Rydberg blockade on a line of 13, at detuning Δ = 6

13 atoms are numbered along a line, and neighbours are blockaded. No such pair may be doubly excited. In units of half the Rabi frequency, H = −Σ σˣᵢ − Δk on the allowed configurations, where k counts excited atoms and Δ = 6. Bound the lowest energy E₀.

Bounds, including those on Hψ/ψ, ⟨k⟩ and the cliques' levels, are rounded outwards (lower ones down, upper ones up) unless marked ≈. Widths come from the printed bounds.

Keeping the blockade only inside the cliques {1,2}, {3,4}, {5,6}, {7}, {8,9}, {10,11}, {12,13} enlarges the space, which can only lower the energy. Each clique is then a superatom whose drive grows as √size, with lowest level −(6 + √(36 + 4×2))/2 > −6.317 and −(6 + √(36 + 4×1))/2 > −6.163, so E₀ ≥ −6×6.317 − 6.163 = −44.065.

Off-diagonal elements are ≤ 0, so E₀ ≥ min Hψ/ψ for any ψ > 0 (Barta). The N(k) configurations with k excitations leave at most F(k) atoms free to be excited. Take ψ = 3.3ᵏ. Then Hψ/ψ (last column) is lowest for an excited set that leaves the most free:
k | N | such a set | its free atoms | F | −k/3.3 − 6k − 3.3F ≥
0 | 1 | {} | {1…13} | 13 | −42.9
1 | 13 | {1} | {3…13} | 11 | −42.61
2 | 66 | {1,3} | {5…13} | 9 | −42.31
3 | 165 | {1,3,5} | {7…13} | 7 | −42.01
4 | 210 | {1,3,5,7} | {9…13} | 5 | −41.72
5 | 126 | {1,3,5,7,9} | {11,12,13} | 3 | −41.42
6 | 28 | {1,3,5,7,9,11} | {13} | 1 | −41.12
7 | 1 | {1,3,5,7,9,11,13} | {} | 0 | −44.13
So this ψ gives E₀ ≥ −44.13. From above, ψ = 23ᵏ weights the rows by N×529ᵏ, mostly k = 6 (5.0%) and k = 7 (94.9%). The unrounded weights give ⟨k⟩ ≥ 6.948, so E₀ ≤ −(6 + 2/23)⟨k⟩ ≤ −42.29.

Now let ψ be any function of k. Barta gives E₀ ≥ −43.23 if every ratio r(k) = ψ(k+1)/ψ(k) has F(k)r(k) ≤ 43.23 − 6k − k/r(k−1). Rounding each down:
  r(0) = 43.23/13 → 3.325
  r(1) = (43.23 − 6 − 1/3.325)/11 → 3.357
  r(2) = (43.23 − 12 − 2/3.357)/9 → 3.403
  r(3) = (43.23 − 18 − 3/3.403)/7 → 3.478
  r(4) = (43.23 − 24 − 4/3.478)/5 → 3.615
  r(5) = (43.23 − 30 − 5/3.615)/3 → 3.948
  r(6) = (43.23 − 36 − 6/3.948)/1 → 5.71
and finally 43.23 − 42 − 7/5.71 ≈ 0.0041 ≥ 0. This is a tridiagonal eigenproblem with squared off-diagonals (k+1)F(k) = 13, 22, 27, 28, 25, 18, 7. Rayleigh's upper bound replaces F(k) by its mean (k+1)N(k+1)/N(k), giving 13, 2²×66/13 ≈ 20.3, 3²×165/66 ≈ 22.5, 4²×210/165 ≈ 20.4, 5²×126/210 ≈ 15.0, 6²×28/126 ≈ 8.00, 7²×1/28 ≈ 1.75.

Or each excited atom brings its own factor:
atoms | neighbours | factor | true occupation ≈
1, 13 | 1: {2} | 5.48 | 0.97
2, 12 | 2: {1,3} | 0.82 | <0.0001
3, 11 | 3: {2,4} | 5.48 | 0.97
4, 10 | 4: {3,5} | 0.82 | <0.0001
5, 9 | 5: {4,6} | 5.48 | 0.97
6, 8 | 6: {5,7} | 0.82 | <0.0001
7 | 7: {6,8} | 5.48 | 0.97
Of the 610 configurations, none is worse than the first of these three:
  {2,4,6,8,10,12} excited, none free: −36 − 6/0.82 ≥ −43.318
  none excited, all free: −7×5.48 − 6×0.82 ≥ −43.280
  {1,3,5,7,9,11,13} excited, none free: −42 − 7/5.48 ≥ −43.278
So E₀ ≥ −43.318, against −44.13 with one factor.

Barta's and Rayleigh's bounds, each optimized separately, with parameters counted after symmetry and widths relative to the 1.13657 that driving provably gains below −42:
  ψ(k), from the two tridiagonal eigenvalues (7 parameters): [−43.2267, −42.3117], 81%
  a factor per excited atom (7 parameters): [−43.2784, −43.1365], 12%
  × a function of k (13 parameters): [−43.1482, −43.1365], 1.0%
  × a factor per free atom (19 parameters, 0.2 s): [−43.13670, −43.13657], 0.011%
  eigenvector (all 610 configurations): [−43.13658, −43.13657]

With 19 parameters, the ψ found by minimizing ⟨H⟩ has min Hψ/ψ ≈ −45.69, while Barta's best ψ has ⟨H⟩ ≈ −43.136557.

Eigenvectors also give E₀ ≥ −41.4335 at Δ = 5.75 and −44.8433 at 6.25. By concavity in Δ, the ground state's ⟨k⟩ lies between 4(43.13657 − 41.4335) = 6.81228 and 4(44.8433 − 43.13657) = 6.82692. So a measurement finds the one maximum independent set with probability ≥ ⟨k⟩ − 6 ≥ 0.81228 (numerically 0.83).